A conformal image of the disc, of degree 13 and with twofold symmetry

The region is the image of |z| < 1 under f = z + z³/3 + z⁵/5 + z⁷/7 + z⁹/12 + 3z¹¹/44 + 3z¹³/52. Bound the lowest eigenvalue λ of the continuum −∇² with a hard wall.

Bounds are rounded outwards (lower ones down, upper ones up). Gaps and percentages come from the printed bounds.

Here f′ = 1 + z² + z⁴ + z⁶ + 3z⁸/4 + 3z¹⁰/4 + 3z¹²/4. As (1 − z²)f′ = 1 − z⁸/4 − 3z¹⁴/4 has a positive real part, f is close-to-convex and so one-to-one (Kaplan). Pulled back to the disc, with z = r exp(iθ), the problem is −∇²ψ = λ|f′|²ψ. The area is π(1 + 1/3 + 1/5 + 1/7 + 1/16 + 9/176 + 9/208) ≤ 1.83310π, so with j = 2.4048255…, Faber–Krahn gives λ ≥ j²/1.83310 ≥ 3.154. The trial state 1 − r² gives λ ≤ 1/(1/6 + 1/60 + 1/210 + 1/504 + 1/1760 + 3/9152 + 3/14560) ≤ 5.231. The torsion function solves −∇²w₁ = |f′|² term by term:

source | term of w₁ | ∫source×w₁/π
1 | (1 − r²)/4 | 0.162031
r⁴ | (1 − r⁶)/36 | 0.029701
r⁸ | (1 − r¹⁰)/100 | 0.012515
r¹² | (1 − r¹⁴)/196 | 0.006933
9r¹⁶/16 | (1 − r¹⁸)/576 | 0.002484
9r²⁰/16 | 9(1 − r²²)/7744 | 0.001724
9r²⁴/16 | 9(1 − r²⁶)/10816 | 0.001267
2r² × cos 2θ | (r² − r⁴)/6 × cos 2θ | 0.025035
2r⁶ × cos 2θ | (r² − r⁸)/30 × cos 2θ | 0.010814
2r¹⁰ × cos 2θ | (r² − r¹²)/70 × cos 2θ | 0.006080
3r¹⁴/2 × cos 2θ | (r² − r¹⁶)/168 × cos 2θ | 0.002934
9r¹⁸/8 × cos 2θ | (r² − r²⁰)/352 × cos 2θ | 0.001538
9r²²/8 × cos 2θ | 9(r² − r²⁴)/4576 × cos 2θ | 0.001137
2r⁴ × cos 4θ | (r⁴ − r⁶)/10 × cos 4θ | 0.006830
2r⁸ × cos 4θ | (r⁴ − r¹⁰)/42 × cos 4θ | 0.003843
3r¹²/2 × cos 4θ | (r⁴ − r¹⁴)/120 × cos 4θ | 0.001855
3r¹⁶/2 × cos 4θ | 3(r⁴ − r¹⁸)/616 × cos 4θ | 0.001296
9r²⁰/8 × cos 4θ | (r⁴ − r²²)/416 × cos 4θ | 0.000719
2r⁶ × cos 6θ | (r⁶ − r⁸)/14 × cos 6θ | 0.002571
3r¹⁰/2 × cos 6θ | (r⁶ − r¹²)/72 × cos 6θ | 0.001238
3r¹⁴/2 × cos 6θ | 3(r⁶ − r¹⁶)/440 × cos 6θ | 0.000863
3r¹⁸/2 × cos 6θ | 3(r⁶ − r²⁰)/728 × cos 6θ | 0.000637
3r⁸/2 × cos 8θ | (r⁸ − r¹⁰)/24 × cos 8θ | 0.000756
3r¹²/2 × cos 8θ | (r⁸ − r¹⁴)/88 × cos 8θ | 0.000526
3r¹⁶/2 × cos 8θ | 3(r⁸ − r¹⁸)/520 × cos 8θ | 0.000387
3r¹⁰/2 × cos 10θ | 3(r¹⁰ − r¹²)/88 × cos 10θ | 0.000334
3r¹⁴/2 × cos 10θ | (r¹⁰ − r¹⁶)/104 × cos 10θ | 0.000244
3r¹²/2 × cos 12θ | 3(r¹² − r¹⁴)/104 × cos 12θ | 0.000119

The last column adds up to m₁ ≤ 0.28642. The disc with the same torsional rigidity πm₁ has a lower level (Kohler-Jobin), so λ ≥ j²/√(8m₁) ≥ 3.8205. Iterate −∇²wₙ₊₁ = |f′|²wₙ exactly, with mₙ = ∫|f′|²wₙ/π and m₀ = area/π. Then wₙ has the energy m₂ₙ₋₁/m₂ₙ, an upper bound, and the variance m₂ₙ₋₂/m₂ₙ − (m₂ₙ₋₁/m₂ₙ)². From below, Payne–Rayner's (∫ψ)² ≥ (4π/λ)∫ψ² gives λ²ⁿ⁺¹ ≥ 4/m₂ₙ, and Temple can use λ₂ ≥ 6.3, twice Faber–Krahn's bound (Krahn–Szegő).

n | m₂ₙ₋₁ | m₂ₙ | variance | Payne–Rayner | Temple | upper | Temple's gap/upper | time so far
1 | 0.2864110 | 0.05892348 | 7.48 | 4.0793 | no bound | 4.861 | – | 8 ms
2 | 0.01253535 | 0.002689329 | 0.184 | 4.3100 | 4.548 | 4.6612 | 2.4% | 60 ms
3 | 0.0005786832 | 0.0001246705 | 0.0261 | 4.4030 | 4.625 | 4.64171 | 0.36% | 0.2 s

The best mixtures of the first two, three and four iterates put λ in [4.575, 4.649], [4.6343, 4.6376] and [4.637359, 4.637380]. Against the last upper bound, Faber–Krahn is 32% too low, and Kohler-Jobin 18%.